Stark shift of pyridine-2-thiol at 10 kV/cm

Treat pyridine-2-thiol (SMILES Sc1ccccn1), with the dihedral N–C–S–H near 0°, as a rigid rotor with principal axes a, b and c, ignoring nuclear spin and any torsion or inversion (whose tunnelling can average away a component of a real dipole). Its calculated dipole (B3LYP/def2-SVPD) is 1.77 D along the a axis and 0.96 D along the b axis. With no angular momentum about the field, a state is a function of the field's direction n = (x, y, z) in the frame (a, b, c). In GHz, with its rounded rotational constants, a coupling of 0.5034 per D·kV/cm and L = −i n×∇ on the unit sphere,

H = 5.75 L_x² + 1.63 L_y² + 1.27 L_z² − 8.91x − 4.83y.

Bound its lowest eigenvalue E, and how well 10 kV/cm orients the dipole. All claims are about this model, not about experiment.

Bounds, including derived ones and any figure marked "at least", are rounded outwards (lower ones down, upper ones up), and the field term's minimum is rounded down. Gaps and percentages come from the printed bounds.

The field term alone gives E ≥ −10.1350. To use the kinetic energy, take Barta's bound E ≥ min Hψ/ψ with ψ = exp(k·n). The linear part of this local energy is (2.9k_x − 8.91)x + (7.02k_y − 4.83)y, when k_z = 0, and the rest is −5.75(n×k)_x² − 1.63(n×k)_y² − 1.27(n×k)_z². Cancelling the linear part, with k ≈ (3.07, 0.688, 0), proves E ≥ −18.2, worse than before. The better choice k = (1.3, 0.42, 0) has

Hψ/ψ ≈ −5.14x − 1.8816y − 0.224x² + 1.3868xy − 2.1463y² − 3.769z².

Add 3.77(x² + y² + z² − 1), which is zero, and complete the squares:

3.546(x + 0.1956y − 0.7248)² + 1.488(y − 0.2945)² + 0.001z² − 5.7617.

Done in exact fractions, this gives E ≥ −5.762.

From above, k = (1.64, 0.5, 0) has |⟨n⟩| = coth 2|k| − 1/(2|k|) = 0.710478, with |k| = 1.71453, and energy (0.710478/1.71453)(1.45·1.64² + 3.51·0.5² − 8.91·1.64 − 4.83·0.5). Hence E ≤ −5.076.

For a convergent ladder, keep the spherical harmonics up to J, and within the rest replace the field term by its minimum, about −10.1350. That lowers H and leaves only shell J + 1 coupled; higher shells lie above 1.27(J + 2)(J + 3) − 10.1350. At J = 0 the coupled levels solve E = −8.91²/[3(−7.23 − E)] − 4.83²/[3(−3.11 − E)], the rest of shell 1 lies at −2.75, and the bound is the least of all these.

J | lower | Ritz (upper) | gap/|E| | time
0 | −11 | 0 | 215% | 8 ms
1 | −6.5 | −4.3 | 43% | 6 ms
2 | −5.15 | −5.04 | 2.2% | 5 ms
3 | −5.1070 | −5.1045 | 0.049% | 7 ms
4 | −5.106305 | −5.106276 | 0.00057% | 7 ms
5 | −5.1062993 | −5.1062990 | 5.9×10⁻⁶% | 8 ms

So the exponentials miss E by 13% from below and 0.59% from above, and the ladder passes them at J = 2 and J = 3. Second-order perturbation theory, −(8.91²/2.9 + 4.83²/7.02)/3 = −10.23, is too low by at least 5.1. Harmonic libration about the field, with quanta 5.074 and 7.212, gives half their sum less 10.1350, or −3.992, too high by at least 1.1. Taken alone, the dipole along a gives [−4.5875, −4.5874] and the dipole along b gives [−1.0126, −1.0125]; their sum is too low by at least 0.49.

E is concave in the field, and its slope against the relative field is −√(8.91² + 4.83²)⟨cos⟩, for the angle between dipole and field. At 9.9 and 10.1 kV/cm it is at least −5.03564 and −5.17712, against at most −5.10629 midway. So (−5.03564 + 5.10629)/0.01 ≤ √(8.91² + 4.83²)⟨cos⟩ ≤ (−5.10629 + 5.17712)/0.01, and for pyridine-2-thiol ⟨cos⟩ lies in [0.6970, 0.6989]. The last Ritz state has ⟨n⟩ = (0.679, 0.213, 0), uncertified, for a dipole along (0.879, 0.477, 0). The next eigenvalue of this H, 2.9 above E without a field, lies in [2.218387, 2.218398] by the last row's matrices, which is 7.32468 to 7.32470 above it.

Gaps and ratios use the printed bounds unless stated. Intermediate decimals and uncertified values are each rounded from full precision. The comparisons with E use the table's best bounds, which are tighter than the worked exponentials'.